Proving Temple's hypothesis for ¹A₁, ³A₁ and ³B₂ in LiHe₂H⁶⁺ (triangle with a tail, R = 1.25 bohr)

Two electrons move in the continuum around fixed nuclei: He(1), He(2) and Li form an equilateral triangle of side R, and H is a distance R beyond Li, on the line from the triangle's centre, where R = 1.25. In atomic units Ĥ = h₁ + h₂ + 1/r₁₂, with h = −∇²/2 − 2/r_He(1) − 2/r_He(2) − 3/r_Li − 1/r_H. Energies omit the nuclear repulsion, 3/1.25 + 4/1.25 + 2·6/1.25 + 2·2/2.415 ≈ 16.856. The point group is C2v, with He(1) at (0, 0.63, −0.70), He(2) at (0, −0.63, −0.70), Li at (0, 0, 0.39) and H at (0, 0, 1.64). In each of the sectors ¹A₁ (totally symmetric), ³A₁ and ³B₂ (transforming like y), the levels are E₀ ≤ E₁ ≤ …, with each multiplet counted once. How much repulsion must a bound on E₁ keep for Temple's inequality to bound E₀?

Bounds are rounded outwards (lower ones and ρ down, upper ones up). Gaps and widths come from the printed numbers, and the gaps are rounded up.

For a normalized ψ of K symmetrized correlated Gaussians, λ = ⟨Ĥ⟩ is an upper bound and r = (Ĥ − λ)ψ is the residual. If λ < ρ ≤ E₁, then (Ĥ − E₀)(Ĥ − ρ) ≥ 0, which gives Temple's E₀ ≥ λ − ‖r‖²/(ρ − λ). Even with half its kinetic energy, h is certified to stay above −14.3. So with T the electrons' kinetic energy and any s > 0, Ĥ + c ≥ (T + s)/2 for c = 28.6 + s/2. Dividing the product by Ĥ + c discounts the residual's short wavelengths, and gives the weighted bound E₀ ≥ λ − μ(ρ + c)/(ρ − λ) for a certified μ ≥ 2⟨r|(T + s)⁻¹|r⟩. Both norms are rounded up far enough to cover the rounding of λ.

The states of h below −1.66 are counted by the eigenvalues above 1 of its Birman–Schwinger kernel. Expanding that in 2024 Sturmians, with a bound on the rest, shows that eigenvalue number 28 is at most 0.976, so there are only 27: 12×a₁ + 6×b₂ + 6×b₁ + 3×a₂. Gaussian orbitals |i⟩ approximate those, and 2×b₁ + b₂ + 4×a₁ + a₂ more, marked °, allow for correlation. Bounds on their residuals prove h ≥ Σ eᵢ|i⟩⟨i| − 1.66(1 − P), where P projects on all 35. These are the main ones used below, with their radius about the centre of charge, their mean inverse distance from each kind of centre (which shows where they sit) and their e:

orbital | √⟨r²⟩ | ⟨1/r_He(1)⟩ | ⟨1/r_Li⟩ | ⟨1/r_H⟩ | e
1a₁ | 0.665 | 0.92 | 2.81 | 0.73 | −8.632
2a₁ | 1.03 | 1.46 | 1.25 | 0.52 | −6.429
1b₂ | 1.13 | 1.49 | 0.87 | 0.45 | −5.557
3a₁ | 1.6 | 0.56 | 1.03 | 1.28 | −4.133
2b₂ | 1.4 | 0.81 | 0.94 | 0.65 | −3.631
4a₁ | 1.6 | 0.75 | 0.82 | 0.55 | −3.403
5a₁ | 2.0 | 0.71 | 0.66 | 0.55 | −3.089
3b₂ | 2.3 | 0.61 | 0.54 | 0.37 | −2.634
7a₁ | 2.8 | 0.42 | 0.60 | 0.59 | −2.235
5b₂ | 2.8 | 0.48 | 0.48 | 0.37 | −1.975
11a₁ | 3.5 | 0.40 | 0.41 | 0.37 | −1.772
7b₂° | 1.9 | 0.97 | 1.22 | 0.56 | −1.144
13a₁° | 2.1 | 0.78 | 1.34 | 0.65 | −1.066
16a₁° | 1.8 | 1.00 | 2.40 | 0.66 | −0.578

Without repulsion a configuration has its bare energy, the sum of its e. A state with an electron outside P is only known to lie above −8.632 − 1.66 = −10.292, a ceiling on every bound from these orbitals. Bazley's projection restores part of the repulsion: by Cauchy–Schwarz, 1/r₁₂ is at least the operator that is (Q r₁₂ Q)⁻¹ on a set Q of configurations and 0 elsewhere, so that replacement lowers every level. A bound is set either by an eigenvalue of the matrix inside Q or by something left outside. Q starts from the lowest two configurations. Each later step adds the lowest one outside if that holds the bound down, and otherwise the one that gains most at that step. The first few give a certificate: with their bare energies D on a diagonal and a rounded matrix M ≥ Q r₁₂ Q, completing squares in D + M⁻¹ − x leaves as many negative ones as there are eigenvalues below x. That is done with the exact M⁻¹ and shown rounded, without terms under 0.0005, and rounding M and x can leave it a little below the table's row for the same configurations. The conclusions use each table's last row, and not these short certificates. Each table also shows how far below λ the two bounds on E₀ fall with that ρ, rounded up.

¹A₁ has 16·17/2 (a₁⊗a₁) + 7·8/2 (b₂⊗b₂) + 8·9/2 (b₁⊗b₁) + 4·5/2 (a₂⊗a₂) = 210 configurations. With K = 256 (100 s), λ = −15.6961381, ‖r‖² = 0.355, s = 5, c = 31.1 and μ = 6.98×10⁻⁶.

added to Q | its bare energy | ρ set by | ρ | ρ − λ | Temple gap | weighted gap
nothing |  | 1a₁ 2a₁ | −15.061 | 0.6351381 | 0.559 | 0.0001763
(1a₁)² | −8.632 − 8.632 = −17.264 | 1a₁ 2a₁ | −15.061 | 0.6351381 | 0.559 | 0.0001763
1a₁ 2a₁ | −8.632 − 6.429 = −15.061 | Q's matrix | −14.067 | 1.6291381 | 0.218 | 0.0000730
1a₁ 5a₁ | −8.632 − 3.089 = −11.721 | Q's matrix | −14.036 | 1.6601381 | 0.214 | 0.0000718
1a₁ 16a₁° | −8.632 − 0.578 = −9.210 | Q's matrix | −14.024 | 1.6721381 | 0.213 | 0.0000713
1a₁ 11a₁ | −8.632 − 1.772 = −10.404 | Q's matrix | −14.013 | 1.6831381 | 0.211 | 0.0000709
1a₁ 4a₁ | −8.632 − 3.403 = −12.035 | Q's matrix | −14.002 | 1.6941381 | 0.210 | 0.0000705
all 210 |  | Q's matrix | −13.912 | 1.7841381 | 0.199 | 0.0000673

Dropping the repulsion already gives ρ > λ. For the first three, with x = −14.037:

rows of M | rows of M⁻¹, to four decimals | diagonal of D + M⁻¹ − x
0.789  −0.203  0.006 | 1.3329  0.2555  0.0310 | −1.8941
−0.203  1.093  −0.281 | 0.2555  0.9972  0.1354 | −0.0268
0.006  −0.281  2.058 | 0.0310  0.1354  0.5043 | 2.8203

The quadratic form is about 2.820(v₃ + 0.011v₁ + 0.048v₂)² − 1.894(v₁ − 0.134v₂)² + 0.0008v₂². Outside Q nothing is below (2a₁)² at −12.858, so E₁ ≥ −14.037, against the table's −14.036.

³A₁ has 16·15/2 (a₁⊗a₁) + 7·6/2 (b₂⊗b₂) + 8·7/2 (b₁⊗b₁) + 4·3/2 (a₂⊗a₂) = 175 configurations. With K = 256 (110 s), λ = −14.2376820, ‖r‖² = 0.312, s = 5, c = 31.1 and μ = 7.79×10⁻⁶.

added to Q | its bare energy | ρ set by | ρ | ρ − λ | Temple gap | weighted gap
nothing |  | 1a₁ 3a₁ | −12.765 | 1.4726820 | 0.212 | 0.0000970
1a₁ 2a₁ | −8.632 − 6.429 = −15.061 | 1a₁ 3a₁ | −12.765 | 1.4726820 | 0.212 | 0.0000970
1a₁ 3a₁ | −8.632 − 4.133 = −12.765 | Q's matrix | −12.104 | 2.1336820 | 0.147 | 0.0000694
1a₁ 7a₁ | −8.632 − 2.235 = −10.867 | Q's matrix | −12.085 | 2.1526820 | 0.145 | 0.0000689
1a₁ 13a₁° | −8.632 − 1.066 = −9.698 | Q's matrix | −12.072 | 2.1656820 | 0.145 | 0.0000685
2a₁ 3a₁ | −6.429 − 4.133 = −10.562 | Q's matrix | −12.064 | 2.1736820 | 0.144 | 0.0000683
1a₁ 16a₁° | −8.632 − 0.578 = −9.210 | Q's matrix | −12.060 | 2.1776820 | 0.144 | 0.0000682
all 175 |  | Q's matrix | −12.038 | 2.1996820 | 0.142 | 0.0000676

Dropping the repulsion already gives ρ > λ. For the first three, with x = −12.086:

rows of M | rows of M⁻¹, to four decimals | diagonal of D + M⁻¹ − x
1.349  −0.036  −0.005 | 0.7418  0.0187  0.0041 | −2.2332
−0.036  1.513  −0.369 | 0.0187  0.6855  0.0987 | 0.0065
−0.005  −0.369  2.564 | 0.0041  0.0987  0.4042 | 1.6232

The quadratic form is about −2.233(v₁ − 0.008v₂ − 0.002v₃)² + 1.623(v₃ + 0.061v₂)² + 0.0006v₂². Outside Q nothing is below 1a₁ 4a₁ at −12.035, so E₁ ≥ −12.086, against the table's −12.085.

³B₂ has 16·7 (a₁⊗b₂) + 8·4 (b₁⊗a₂) = 144 configurations. With K = 256 (100 s), λ = −13.384456, ‖r‖² = 0.377, s = 5, c = 31.1 and μ = 1.02×10⁻⁵.

added to Q | its bare energy | ρ set by | ρ | ρ − λ | Temple gap | weighted gap
nothing |  | 1a₁ 2b₂ | −12.263 | 1.121456 | 0.337 | 0.000172
1a₁ 1b₂ | −8.632 − 5.557 = −14.189 | 1a₁ 2b₂ | −12.263 | 1.121456 | 0.337 | 0.000172
1a₁ 2b₂ | −8.632 − 3.631 = −12.263 | 2a₁ 1b₂ | −11.986 | 1.398456 | 0.270 | 0.000140
2a₁ 1b₂ | −6.429 − 5.557 = −11.986 | Q's matrix | −11.572 | 1.812456 | 0.209 | 0.000110
1a₁ 5b₂ | −8.632 − 1.975 = −10.607 | Q's matrix | −11.557 | 1.827456 | 0.207 | 0.000110
1a₁ 7b₂° | −8.632 − 1.144 = −9.776 | Q's matrix | −11.547 | 1.837456 | 0.206 | 0.000109
3a₁ 2b₂ | −4.133 − 3.631 = −7.764 | Q's matrix | −11.544 | 1.840456 | 0.205 | 0.000109
all 144 |  | Q's matrix | −11.519 | 1.865456 | 0.203 | 0.000108

Dropping the repulsion already gives ρ > λ. For the first three, with x = −11.573:

rows of M | rows of M⁻¹, to four decimals | diagonal of D + M⁻¹ − x
1.381  −0.076  −0.005 | 0.7262  0.0382  0.0040 | −1.8898
−0.076  1.449  −0.057 | 0.0382  0.6932  0.0274 | 0.0032
−0.005  −0.057  1.448 | 0.0040  0.0274  0.6917 | 0.2787

The quadratic form is about −1.890(v₁ − 0.020v₂ − 0.002v₃)² + 0.279(v₃ + 0.099v₂)² + 0.0013v₂². Outside Q nothing is below 1a₁ 3b₂ at −11.266, so E₁ ≥ −11.573, against the table's −11.572.

Below, E₀ is enclosed by λ and the smallest gap. Separate Ritz calculations bound E₁ from above. The width of E₀'s enclosure is given relative to the ionization energy (the ion's ground energy, from a separate trial function, less this level's upper bound: −8.630 + 15.696 = 7.066 for ¹A₁, −8.630 + 14.237 = 5.607 for ³A₁, −8.630 + 13.384 = 4.754 for ³B₂).

sector | leading configurations of E₀ → E₁ (uncertified) | E₀ | width | E₁ | E₁ − E₀
¹A₁ | (1a₁)² (94%) → 1a₁ 2a₁ (93%) | [−15.6962054, −15.6961381] | 0.00095% | [−13.912, −13.808] | [1.784, 1.889]
³A₁ | 1a₁ 2a₁ (over 99%) → 1a₁ 3a₁ (98%) | [−14.2377496, −14.2376820] | 0.0012% | [−12.038, −12.019] | [2.199, 2.219]
³B₂ | 1a₁ 1b₂ (over 99%) → 1a₁ 2b₂ (96%) | [−13.384564, −13.384456] | 0.0023% | [−11.519, −11.480] | [1.865, 1.905]

The second Ritz value of ψ's Gaussians, −12.002 in ³A₁ and −11.465 in ³B₂, is above E₁ and would be a false ρ. The lowest triplet is ³A₁, as the same methods give ³B₂ ≥ −13.384564, ³B₁ ≥ −12.233 and ³A₂ ≥ −10.912.